BC₂¹⁶⁺ as a scalene triangle, lowest π state: a lower bound from the local energy of a combination of Slater functions

An electron moves around these fixed nuclei, with positions (x, y, z) in bohr:
  1: charge 5 at (−1.02, 0.09, 0)
  2: charge 6 at (0.13, 0.89, 0)
  3: charge 6 at (0.47, −0.95, 0)
E is the lowest level that is odd in z. In atomic units, without the constant repulsion between the nuclei, H = −∇²/2 + V, where V is the sum over the nuclei of −(charge)/(distance from the nucleus). The lowest such state is χ = z times a positive function, as it has no nodes beyond those that its symmetry forces. Since ∇²χ = 0, ∇²(χf) = χΔf, where Δf = ∇²f + 2∇χ·∇f/χ.
A variational calculation with many Gaussians gives E ≈ −11.539 (computed). The task is to prove a lower bound without a basis set.

Terms that are alike share a coefficient, and are written as sums:
  Σ is over all the nuclei
  Σ_A is over nucleus 1
  Σ_B is over nucleus 2
  Σ_C is over nucleus 3
  Σ_K is over the pair (1, 2), 1.4 apart
  Σ_L is over the pair (1, 3), 1.8 apart
  Σ_M is over the pair (2, 3), 1.9 apart
  Σ_T is over the triple (1, 2, 3)
Inside a sum, a, b and d are the electron's distances from the first, second and third nucleus. So |∇a| = 1 and Δa = 4/a, and c = ∇a·∇b is the cosine of the angle between the directions to the two nuclei. Also r² = x² + y² + z².

For a positive function P, which may have cusps but no kink across a surface, the local energy of φ = χP is
  W = Hφ/φ = V − ΔP/(2P).
For any state ψ of this symmetry, integration by parts gives ⟨ψ|H − W|ψ⟩ = ∫|∇ψ − ψ∇φ/φ|²/2 ≥ 0, so E ≥ inf W (Barta's inequality). If P is a linear combination of fixed functions, W ≥ a given bound is one linear constraint on the coefficients for each point, so the best bound comes from linear programs, and needs no integrals. Only a few constraints are active. Adding a multiple of f to P changes W at the rate ((V − W)f − Δf/2)/P. The sum of these rates, weighted by the active constraints' Lagrange multipliers, is the rate at which the best bound starts to change, so it gives the coefficient's sign. The exception is an f that outgrows P far away, as a negative coefficient would then make P negative. Limits are for ε → 0⁺. Where W diverges, the constraint is that its leading coefficient is not negative, and the rates are those of that coefficient. The rates use the printed coefficients. Multipliers and optimized values are only computed. The multipliers add up to 1, apart from those where W diverges, and negligible ones are left out. “Proved” means that P > 0 and W ≥ the bound were verified for all configurations by interval arithmetic on boxes, with 1/r as a coordinate far away, and with each pole bounded through its coefficient. Proved bounds are rounded down, and the gaps and their percentages come from the bounds and E as printed.

Far away, W tends to −k²/2 if P falls off as exp(−kr), so the bound can only approach E if k ≤ √(−2E) ≈ 4.80. Start with equal orbitals on all the nuclei, P = Σ(exp(−4.2a)). At a nucleus, W has a pole with coefficient 8.4/P minus the charge. For one nucleus of each kind:
  nucleus 1: P ≈ 1.003, coefficient 3.375
  nucleus 2: P ≈ 1.003, coefficient 2.375
  nucleus 3: P ≈ 1.001, coefficient 2.392
No pole is negative, and E ≥ −17.5 is proved, which leaves a gap of 6.0 to the computed E. W is lowest at (0, −0.1, 0), 0.97 from nucleus 3, which is constraint (1).

Each new term comes from a scan of simple ones, with exponents and constants sized from the variational calculation. Every candidate in turn is added, with all the coefficients roughly optimized, and is set aside if that fails or makes them very large. One of the rest is picked by how close its bound comes to the computed E, with a penalty for a long formula. The other candidates shown are sampled afterwards, favouring those that gain, but leaving out any that beat it or nearly tie. Pairs of the candidates shown are tried too, though some may be skipped. A pair is kept only if it looks clearly better than those tried that include the term picked and have no tiny coefficient. The search also tries dropping a term that it added earlier. These tries are reported only when they are adopted.

Round 1. About 110 candidates are tried for a term βf, including these:
  f = exp(−4.2√(2 + r²)), Δf = (17.64r²/(2 + r²) + 4.2r²/((2 + r²)√(2 + r²)) − 21/√(2 + r²)) exp(−4.2√(2 + r²)).
  f = Σ_T(exp(−1.4a − 1.4b − 1.4d)).
  f = Σ_K((b − a) exp(−4.2b)), Δf = Σ_K((−4/a + 4/b − 16.8(b − a)/b + 8.4(c − 1) + 17.64(b − a)) exp(−4.2b)).
  f = Σ_L((b − a) exp(−4.2b)), Δf = Σ_L((−4/a + 4/b − 16.8(b − a)/b + 8.4(c − 1) + 17.64(b − a)) exp(−4.2b)).
With all the coefficients optimized again:
  f | rate at (1) | best β | bound
  exp(−4.2√(2 + r²)) | 0.45 | 110 | −15.3
  Σ_T(exp(−1.4a − 1.4b − 1.4d)) | 2.8 | 28 | −13.2
  Σ_K((b − a) exp(−4.2b)) | 1.3 | 0.44 | −16.9
  Σ_L((b − a) exp(−4.2b)) | 2.5 | 0.38 | −16.9
Keep Σ_T(exp(−1.4a − 1.4b − 1.4d)), so that P = Σ(exp(−4.2a)) + β Σ_T(exp(−1.4a − 1.4b − 1.4d)).
With β = 30, E ≥ −13.22 is proved, which leaves a gap of 1.7.
At the optimum, the active constraint is:
  (1) (−0.46, 0.98, 0), 0.60 from nucleus 2: multiplier 1

Round 2. About 110 candidates are tried for a term γf, including these:
  f = Σ_K((a + b) exp(−2.1a − 2.1b)), Δf = Σ_K((4/a − 8.4(a + b)/a + 4/b − 8.4(a + b)/b − 8.4(1 + c) + 8.82(1 + c)(a + b)) exp(−2.1a − 2.1b)). It outgrows P far away, so γ ≥ 0.
  f = Σ_K(exp(−2.1a − 2.1b)/(a + b)), Δf = Σ_K((−8.4/(a(a + b)) − 8.4/(b(a + b)) + 8.82(1 + c)/(a + b) − 4/(a(a + b)²) − 4/(b(a + b)²) + 8.4(1 + c)/(a + b)² + 4(1 + c)/(a + b)³) exp(−2.1a − 2.1b)).
  f = Σ_K(exp(−0.84a − 3.36b)), Δf = Σ_K((−3.36/a − 13.44/b + 0.7056(17 + 8c)) exp(−0.84a − 3.36b)).
  f = Σ_C(a² exp(−6a)), Δf = Σ_C((10 − 48a + 36a²) exp(−6a)).
  f = Σ_M((a − b)² exp(−2.1a − 2.1b)), Δf = Σ_M((8(a − b)/a − 8.4(a − b)²/a − 8(a − b)/b − 8.4(a − b)²/b + 4(1 − c) + 8.82(1 + c)(a − b)²) exp(−2.1a − 2.1b)).
  f = Σ_M(ab exp(−2.1a − 2.1b)), Δf = Σ_M((4a/b + 4b/a − 4.2a(3 + c) − 4.2b(3 + c) + 2c + 8.82ab(1 + c)) exp(−2.1a − 2.1b)). It outgrows P far away, so γ ≥ 0.
With all the coefficients optimized again:
  f | rate at (1) | best γ | bound
  Σ_K((a + b) exp(−2.1a − 2.1b)) | 0.50 | 1.4 | −12.88
  Σ_K(exp(−2.1a − 2.1b)/(a + b)) | 0.41 | 3.0 | −12.60
  Σ_K(exp(−0.84a − 3.36b)) | 0.82 | 4.4 | −12.55
  Σ_C(a² exp(−6a)) | −0.00061 | no gain (meaning under about 1% of what is left to gain)
  Σ_M((a − b)² exp(−2.1a − 2.1b)) | 0.015 | 6.8 | −13.16
  Σ_M(ab exp(−2.1a − 2.1b)) | −0.029 | no gain
Keep Σ_K(exp(−0.84a − 3.36b)), so that P = Σ(exp(−4.2a)) + β Σ_T(exp(−1.4a − 1.4b − 1.4d)) + γ Σ_K(exp(−0.84a − 3.36b)).
With γ = 4 and β = 30, E ≥ −12.57 is proved, which leaves a gap of 1.0.
At the optimum, the active constraints are:
  (1) (−1, 0.8, 0), 0.71 from nucleus 1: multiplier 0.8
  (2) (0.8, 0.5, 0), 0.78 from nucleus 2: multiplier 0.2

Round 3. So far k = 4.2. Try other values in P = Σ(exp(−ka)) + β Σ_T(exp(−ka/3 − kb/3 − kd/3)) + γ Σ_K(exp(−0.2ka − 0.8kb)), with k/3 rounded up to two digits, optimizing the coefficients for each:
  k = 3.4: −13.21
  k = 3.8: −12.51
  k = 4.1: −12.50
  k = 4.2: −12.55
  k = 4.5: −12.99
  k = 4.8: −13.73
Keep k = 4.1, so that P = Σ(exp(−4.1a)) + β Σ_T(exp(−1.4a − 1.4b − 1.4d)) + γ Σ_K(exp(−0.82a − 3.28b)).
With γ = 5 and β = 30, E ≥ −12.52 is proved, which leaves a gap of 0.98.
At the optimum, the active constraints are:
  (1) (−0.9, 0.7, 0), 0.62 from nucleus 1: multiplier 0.9
  (2) (0.8, 0.4, 0), 0.83 from nucleus 2: multiplier 0.1

Round 4. About 110 candidates are tried for a term δf, including these:
  f = Σ_M((a − b) exp(−4.1a)), Δf = Σ_M((4/a − 16.4(a − b)/a − 4/b + 8.2(c − 1) + 16.81(a − b)) exp(−4.1a)).
  f = y² exp(−4.1√(0.5 + r²))/(0.5 + r²), Δf = (2/(0.5 + r²) − 36.9y²/((0.5 + r²)√(0.5 + r²)) − 18y²/(0.5 + r²)² + 16.81r²y²/(0.5 + r²)² + 20.5r²y²/((0.5 + r²)²√(0.5 + r²)) + 8r²y²/(0.5 + r²)³) exp(−4.1√(0.5 + r²)).
  f = y² exp(−4.1√(2 + r²))/(2 + r²), Δf = (2/(2 + r²) − 36.9y²/((2 + r²)√(2 + r²)) − 18y²/(2 + r²)² + 16.81r²y²/(2 + r²)² + 20.5r²y²/((2 + r²)²√(2 + r²)) + 8r²y²/(2 + r²)³) exp(−4.1√(2 + r²)).
  f = Σ_M(exp(−3a − 3b)), Δf = Σ_M((−12/a − 12/b + 18 + 18c) exp(−3a − 3b)).
  f = x² exp(−4.1√(2 + r²))/(2 + r²), Δf = (2/(2 + r²) − 36.9x²/((2 + r²)√(2 + r²)) − 18x²/(2 + r²)² + 16.81r²x²/(2 + r²)² + 20.5r²x²/((2 + r²)²√(2 + r²)) + 8r²x²/(2 + r²)³) exp(−4.1√(2 + r²)).
  f = Σ_M(exp(−4.1a)/(2 + b)), Δf = Σ_M((−16.4/(a(2 + b)) + 16.81/(2 + b) − 4/(b(2 + b)²) + 8.2c/(2 + b)² + 2/(2 + b)³) exp(−4.1a)).
With all the coefficients optimized again:
  f | rates at (1), (2) | weighted sum | best δ | bound
  Σ_M((a − b) exp(−4.1a)) | 0.26, 0.77 | 0.31 | 0.32 | −12.41
  y² exp(−4.1√(0.5 + r²))/(0.5 + r²) | −0.00185, 0.0132 | −0.00035 | no gain
  y² exp(−4.1√(2 + r²))/(2 + r²) | 0.00020, 0.00046 | 0.00023 | 170 | −12.49
  Σ_M(exp(−3a − 3b)) | −0.0019, 0.025 | 0.00079 | no gain
  x² exp(−4.1√(2 + r²))/(2 + r²) | 0.00067, 0.0072 | 0.0013 | 220 | −12.36
  Σ_M(exp(−4.1a)/(2 + b)) | −0.049, 0.021 | −0.042 | −0.40 | −12.49
Keep x² exp(−4.1√(2 + r²))/(2 + r²), so that P = Σ(exp(−4.1a)) + β Σ_T(exp(−1.4a − 1.4b − 1.4d)) + γ Σ_K(exp(−0.82a − 3.28b)) + δx² exp(−4.1√(2 + r²))/(2 + r²).
With δ = 200, γ = 3 and β = 30, E ≥ −12.38 is proved, which leaves a gap of 0.84.
At the optimum, the active constraints are:
  (1) (−0.9, 0.7, 0), 0.62 from nucleus 1: multiplier 0.66
  (2) (0.03, −0.94, 0.57), 0.72 from nucleus 3: multiplier 0.29
  (3) (0.5, 0.6, 0), 0.47 from nucleus 2: multiplier 0.05

Round 5. About 110 candidates are tried for a term ηf, including these:
  f = Σ_A(a exp(−6a)), Δf = Σ_A((4/a − 36 + 36a) exp(−6a)).
  f = Σ_C(a exp(−6a)), Δf = Σ_C((4/a − 36 + 36a) exp(−6a)).
  f = Σ_L((a + b) exp(−2.05a − 2.05b)), Δf = Σ_L((4/a − 8.2(a + b)/a + 4/b − 8.2(a + b)/b − 8.2(1 + c) + 8.405(1 + c)(a + b)) exp(−2.05a − 2.05b)). It outgrows P far away, so η ≥ 0.
  f = Σ_K((a² − b²) exp(−6a)), Δf = Σ_K((−48a + 24b²/a + 36a² − 36b² + 24bc) exp(−6a)).
  f = Σ_K(ab exp(−2.05a − 2.05b)), Δf = Σ_K((4a/b + 4b/a − 4.1a(3 + c) − 4.1b(3 + c) + 2c + 8.405ab(1 + c)) exp(−2.05a − 2.05b)). It outgrows P far away, so η ≥ 0.
With all the coefficients optimized again:
  f | rates at (1), (2), (3) | weighted sum | best η | bound
  Σ_A(a exp(−6a)) | 0.073, −0.0086, −0.0030 | 0.046 | 1.1 | −12.33
  Σ_C(a exp(−6a)) | −0.00024, 0.059, −0.0039 | 0.017 | no gain
  Σ_L((a + b) exp(−2.05a − 2.05b)) | −0.048, 0.32, −0.063 | 0.058 | 0.24 | −12.35
  Σ_K((a² − b²) exp(−6a)) | 1.1, 0.010, −0.0032 | 0.73 | 0.17 | −12.25
  Σ_K(ab exp(−2.05a − 2.05b)) | 0.036, −0.038, −0.090 | 0.0082 | no gain
Keep Σ_K((a² − b²) exp(−6a)), so that P = Σ(exp(−4.1a)) + β Σ_T(exp(−1.4a − 1.4b − 1.4d)) + γ Σ_K(exp(−0.82a − 3.28b)) + δx² exp(−4.1√(2 + r²))/(2 + r²) + η Σ_K((a² − b²) exp(−6a)).
With η = 0.17, δ = 100, γ = 4 and β = 22, E ≥ −12.26 is proved, which leaves a gap of 0.72.
At the optimum, the active constraints are:
  (1) (−0.9, 0.8, 0), 0.72 from nucleus 1: multiplier 0.577
  (2) (0, −0.9, 0.6), 0.76 from nucleus 3: multiplier 0.29
  (3) (0.58, 0.54, 0), 0.57 from nucleus 2: multiplier 0.13
  (4) (−1.08, 0.04, 0), 0.078 from nucleus 1: multiplier 0.003

Round 6. About 110 candidates are tried for a term ζf, including these:
  f = Σ_B(a exp(−4.1a)), Δf = Σ_B((4/a − 24.6 + 16.81a) exp(−4.1a)). It outgrows P far away, so ζ ≥ 0.
  f = Σ_K(exp(−3a − 3b)), Δf = Σ_K((−12/a − 12/b + 18 + 18c) exp(−3a − 3b)).
  f = Σ_M((a − b) exp(−4.1a)).
  f = Σ_M(exp(−3a − 3b)).
With all the coefficients optimized again:
  f | rates at (1), (2), (3), (4) | weighted sum | best ζ | bound
  Σ_B(a exp(−4.1a)) | −0.10, −0.033, 0.24, −0.28 | −0.037 | no gain
  Σ_K(exp(−3a − 3b)) | 0.092, −0.0031, −0.017, 0.048 | 0.050 | 0.81 | −12.23
  Σ_M((a − b) exp(−4.1a)) | 0.32, −0.0084, 0.88, 0.077 | 0.30 | 0.31 | −12.18
  Σ_M(exp(−3a − 3b)) | −0.0021, −0.0065, 0.027, −0.0041 | 0.00040 | no gain
Keep Σ_M((a − b) exp(−4.1a)), so that P = Σ(exp(−4.1a)) + β Σ_T(exp(−1.4a − 1.4b − 1.4d)) + γ Σ_K(exp(−0.82a − 3.28b)) + δx² exp(−4.1√(2 + r²))/(2 + r²) + η Σ_K((a² − b²) exp(−6a)) + ζ Σ_M((a − b) exp(−4.1a)).
With ζ = 0.3, η = 0.18, δ = 40, γ = 4 and β = 20, E ≥ −12.19 is proved, which leaves a gap of 0.65.

Round 7. About 100 candidates are tried for a term κf, including these:
  f = Σ_M((a + b)² exp(−2.05a − 2.05b)), Δf = Σ_M((8(a + b)/a − 8.2(a + b)²/a + 8(a + b)/b − 8.2(a + b)²/b + 4(1 + c) − 16.4(1 + c)(a + b) + 8.405(1 + c)(a + b)²) exp(−2.05a − 2.05b)). It outgrows P far away, so κ ≥ 0.
  f = Σ_L((b − a) exp(−4.1b)), Δf = Σ_L((−4/a + 4/b − 16.4(b − a)/b + 8.2(c − 1) + 16.81(b − a)) exp(−4.1b)).
  f = Σ_K((a² − b²) exp(−15a)), Δf = Σ_K((−120a + 60b²/a + 225a² − 225b² + 60bc) exp(−15a)).
  f = y² exp(−4.1√(2 + r²))/(2 + r²).
With all the coefficients optimized again:
  f | best κ | bound
  Σ_M((a + b)² exp(−2.05a − 2.05b)) | no gain
  Σ_L((b − a) exp(−4.1b)) | 0.28 | −12.09
  Σ_K((a² − b²) exp(−15a)) | −0.13 | −12.17
  y² exp(−4.1√(2 + r²))/(2 + r²) | 37 | −12.11
Keep Σ_L((b − a) exp(−4.1b)), so that P = Σ(exp(−4.1a)) + β Σ_T(exp(−1.4a − 1.4b − 1.4d)) + γ Σ_K(exp(−0.82a − 3.28b)) + δx² exp(−4.1√(2 + r²))/(2 + r²) + η Σ_K((a² − b²) exp(−6a)) + ζ Σ_M((a − b) exp(−4.1a)) + κ Σ_L((b − a) exp(−4.1b)).
With κ = 0.27, ζ = 0.34, η = 0.19, δ = 70, γ = 4 and β = 13, E ≥ −12.11 is proved, which leaves a gap of 0.57.
At the optimum, the active constraints are:
  (1) (−0.9, 0.76, 0.19), 0.71 from nucleus 1: multiplier 0.755
  (2) (0.1, 0.1, 0.9), 1.2 from nucleus 2: multiplier 0.17
  (3) (0.4, 1.2, 0), 0.41 from nucleus 2: multiplier 0.07
  (4) (−1.07, 0.05, 0), 0.064 from nucleus 1: multiplier 0.003
  (5) (0.82, −0.63, 0), 0.47 from nucleus 3: multiplier 0.002

Round 8. About 100 candidates are tried for a term νf, including these:
  f = x exp(−6√(0.5 + r²)), Δf = (36r²x/(0.5 + r²) + 6r²x/((0.5 + r²)√(0.5 + r²)) − 42x/√(0.5 + r²)) exp(−6√(0.5 + r²)).
  f = z² exp(−6√(0.5 + r²)), Δf = (6 + 36r²z²/(0.5 + r²) + 6r²z²/((0.5 + r²)√(0.5 + r²)) − 54z²/√(0.5 + r²)) exp(−6√(0.5 + r²)).
  f = Σ_K(exp(−3a − 3b)).
  f = Σ_M((a + b)² exp(−2.05a − 2.05b)). It outgrows P far away, so ν ≥ 0.
  f = Σ_K((a + b) exp(−2.05a − 2.05b)), Δf = Σ_K((4/a − 8.2(a + b)/a + 4/b − 8.2(a + b)/b − 8.2(1 + c) + 8.405(1 + c)(a + b)) exp(−2.05a − 2.05b)). It outgrows P far away, so ν ≥ 0.
With all the coefficients optimized again:
  f | rates at (1), (2), (3), (4), (5) | weighted sum | best ν | bound
  x exp(−6√(0.5 + r²)) | 0.0036, 0.0059, −0.0017, 0.052, −0.012 | 0.0037 | 5.8 | −12.08
  z² exp(−6√(0.5 + r²)) | −0.0038, 0.062, −0.0015, −0.0021, −0.011 | 0.0075 | 1.6 | −12.09
  Σ_K(exp(−3a − 3b)) | 0.10, −0.020, −0.030, 0.099, −0.0019 | 0.070 | 2.1 | −12.03
  Σ_M((a + b)² exp(−2.05a − 2.05b)) | −0.157, 0.785, −0.297, −1.38, −0.505 | −0.011 | no gain
  Σ_K((a + b) exp(−2.05a − 2.05b)) | 0.54, 0.10, −0.22, −3.1, −0.12 | 0.40 | 0.74 | −11.96
Keep Σ_K((a + b) exp(−2.05a − 2.05b)), so that P = Σ(exp(−4.1a)) + β Σ_T(exp(−1.4a − 1.4b − 1.4d)) + γ Σ_K(exp(−0.82a − 3.28b)) + δx² exp(−4.1√(2 + r²))/(2 + r²) + η Σ_K((a² − b²) exp(−6a)) + ζ Σ_M((a − b) exp(−4.1a)) + κ Σ_L((b − a) exp(−4.1b)) + ν Σ_K((a + b) exp(−2.05a − 2.05b)).
With ν = 0.7, κ = 0.25, ζ = 0.25, η = 0.19, δ = 40, γ = 1.9 and β = 12, E ≥ −11.98 is proved, which leaves a gap of 0.44.

In all, P = Σ(exp(−4.1a)) + 12 Σ_T(exp(−1.4a − 1.4b − 1.4d)) + 1.9 Σ_K(exp(−0.82a − 3.28b)) + 40x² exp(−4.1√(2 + r²))/(2 + r²) + 0.19 Σ_K((a² − b²) exp(−6a)) + 0.25 Σ_M((a − b) exp(−4.1a)) + 0.25 Σ_L((b − a) exp(−4.1b)) + 0.7 Σ_K((a + b) exp(−2.05a − 2.05b))
gives E ≥ −11.98. The gap is 3.8% of the binding energy, −E.